An electron in a disc with a magnetic field: hypervirial bounds

In effective atomic units, H = ½(−i∇ + A)² acts in the 2D continuum region r < 5, with ψ = 0 at r = 5. The vector potential A_φ = 0.125r describes a uniform field B = 0.25. States go as e^(imφ). Use moments of the density to locate E, the lowest level with m = −3, and its force on the wall at r = R = 5, meaning −∂E/∂R at fixed potential. Levels are counted within that sector.

Bounds, including intermediate ones, are rounded outwards (lower ones down, upper ones up), and the e at which the search starts is rounded down. Gaps come from the printed numbers.

Here ½(m/r + A_φ)² = 4.5/r² − 0.375 + 0.0078125r². With r = 5x and e = 50E, u = √r × (radial function) obeys −u″ + Qu = eu, where Q = (35/4)/x² − 75/4 + (625/64)x². Let ∫u² dx = 1 and w = u′(1)². For g(0) = 0, the commutator with g∂ + ∂g gives ⟨Dg⟩ = g(1)w, where Dg = ½g‴ + 2(e − Q)g′ − Q′g. So
  g = x: w = 2e + 75/2 − (625/16)⟨x²⟩
  g = x²: w = 4e⟨x⟩ − (35/2)⟨1/x⟩ + 75⟨x⟩ − (1875/32)⟨x³⟩
  g = x³: w = 6e⟨x²⟩ − 32 + (225/2)⟨x²⟩ − (625/8)⟨x⁴⟩
  g = x⁴: w = 8e⟨x³⟩ − (81/2)⟨x⟩ + 150⟨x³⟩ − (3125/32)⟨x⁵⟩
  g = x⁵: w = 10e⟨x⁴⟩ − 40⟨x²⟩ + (375/2)⟨x⁴⟩ − (1875/16)⟨x⁶⟩
  g = x⁶: w = 12e⟨x⁵⟩ − (55/2)⟨x³⟩ + 225⟨x⁵⟩ − (4375/32)⟨x⁷⟩
  g = x⁷: w = 14e⟨x⁶⟩ + (525/2)⟨x⁶⟩ − (625/4)⟨x⁸⟩
  g = x⁸: w = 16e⟨x⁷⟩ + (91/2)⟨x⁵⟩ + 300⟨x⁷⟩ − (5625/32)⟨x⁹⟩
If Dg > 0 inside and g(1) ≤ 0, the two sides have opposite signs, so no level has that e. Dg is linear in e, so checking two energies excludes all between. The windows below are placed knowing the levels, from local-energy bounds.

Since −0.375 + 0.0078125r² ≥ −0.375, and the lowest level without it is at least 0.8141, E ≥ 0.4391. The search therefore starts at e = 21.

g = x − 43x³ + 236x⁴ − 560x⁵ + 667x⁶ − 391x⁷ + 90x⁸ has g(1) = 0 and
  x·Dg = e(2x − 258x³ + 1888x⁴ − 5600x⁵ + 8004x⁶ − 5474x⁷ + 1440x⁸) + (2827/2)x − 9558x² + (280375/16)x³ + (34115/2)x⁴ − (813125/8)x⁵ + (1048985/8)x⁶ − (74025/2)x⁷ − (2054125/32)x⁸ + (244375/4)x⁹ − (253125/16)x¹⁰.
At e = 21 that is (2911/2)x − 9558x² + (193687/16)x³ + (113411/2)x⁴ − (1753925/8)x⁵ + (2393657/8)x⁶ − (303933/2)x⁷ − (1086445/32)x⁸ + (244375/4)x⁹ − (253125/16)x¹⁰, which stays above 1.3x on 0 < x < 1, coming closest near x = 0.88.
At e = 23 that is (2919/2)x − 9558x² + (185431/16)x³ + (120963/2)x⁴ − (1843525/8)x⁵ + (2521721/8)x⁶ − (325829/2)x⁷ − (994285/32)x⁸ + (244375/4)x⁹ − (253125/16)x¹⁰, which stays above 0.18x on 0 < x < 1, coming closest near x = 0.71.
This excludes 21 ≤ e ≤ 23.

g = 4x − 57x² + 350x³ − 1150x⁴ + 2129x⁵ − 2211x⁶ + 1199x⁷ − 264x⁸ has g(1) = 0 and
  x·Dg = e(8x − 228x² + 2100x³ − 9200x⁴ + 21290x⁵ − 26532x⁶ + 16786x⁷ − 4224x⁸) + 1995/2 − 11050x + 42300x² − (183765/4)x³ − (3467445/32)x⁴ + (1487375/4)x⁵ − (6354917/16)x⁶ + (1043925/16)x⁷ + (7138725/32)x⁸ − (749375/4)x⁹ + (185625/4)x¹⁰.
At e = 40 that is 1995/2 − 10730x + 33180x² + (152235/4)x³ − (15243445/32)x⁴ + (4893775/4)x⁵ − (23335397/16)x⁶ + (11786965/16)x⁷ + (1732005/32)x⁸ − (749375/4)x⁹ + (185625/4)x¹⁰, which stays above 1.6 on 0 < x < 1, coming closest near x = 0.56.
At e = 51 that is 1995/2 − 10642x + 30672x² + (244635/4)x³ − (18481845/32)x⁴ + (5830535/4)x⁵ − (28005029/16)x⁶ + (14741301/16)x⁷ + (245157/32)x⁸ − (749375/4)x⁹ + (185625/4)x¹⁰, which stays above 1.3 on 0 < x < 1, coming closest near x = 0.83.
This excludes 40 ≤ e ≤ 51.

Local-energy bounds show that the lowest level is the only one between e = 23 and 40, with the next Δ ≈ 53.9 higher. For each degree of g, linear programs extend chains of excluded windows inwards from those two values until the steps become small, each aimed part of the way to the known level and checked exactly. On what is left, any g with g(1) = 1 puts w between the extremes of Dg.
degree | new windows | e ≥ | e ≤ | gap/Δ | w ≥ | w ≤ | seconds
4 | 0 | 23 | 40 | 0.32 | 65 | 101 | 0.06
6 | 0 | 23 | 40 | 0.32 | 65 | 101 | 0.08
8 | 8 | 24.7 | 28.2 | 0.065 | 69.0 | 76.3 | 0.3
10 | 9 | 26.27 | 26.74 | 0.0087 | 72.31 | 73.26 | 0.3
12 | 13 | 26.414 | 26.457 | 8.0e-4 | 72.593 | 72.680 | 0.6
14 | 13 | 26.4395 | 26.4425 | 5.6e-5 | 72.6456 | 72.6516 | 0.8
The best of these give 0.528790 ≤ E ≤ 0.528850, and the force w/(2R³) = w/250 lies between 0.290582 and 0.290607.

The eigenfunction has e ≈ 26.441, ⟨x⟩ ≈ 0.66040 and ⟨x²⟩ ≈ 0.45397 (uncertified), so the first relation reads w ≈ 52.882 + 37.500 − 17.733 ≈ 72.6.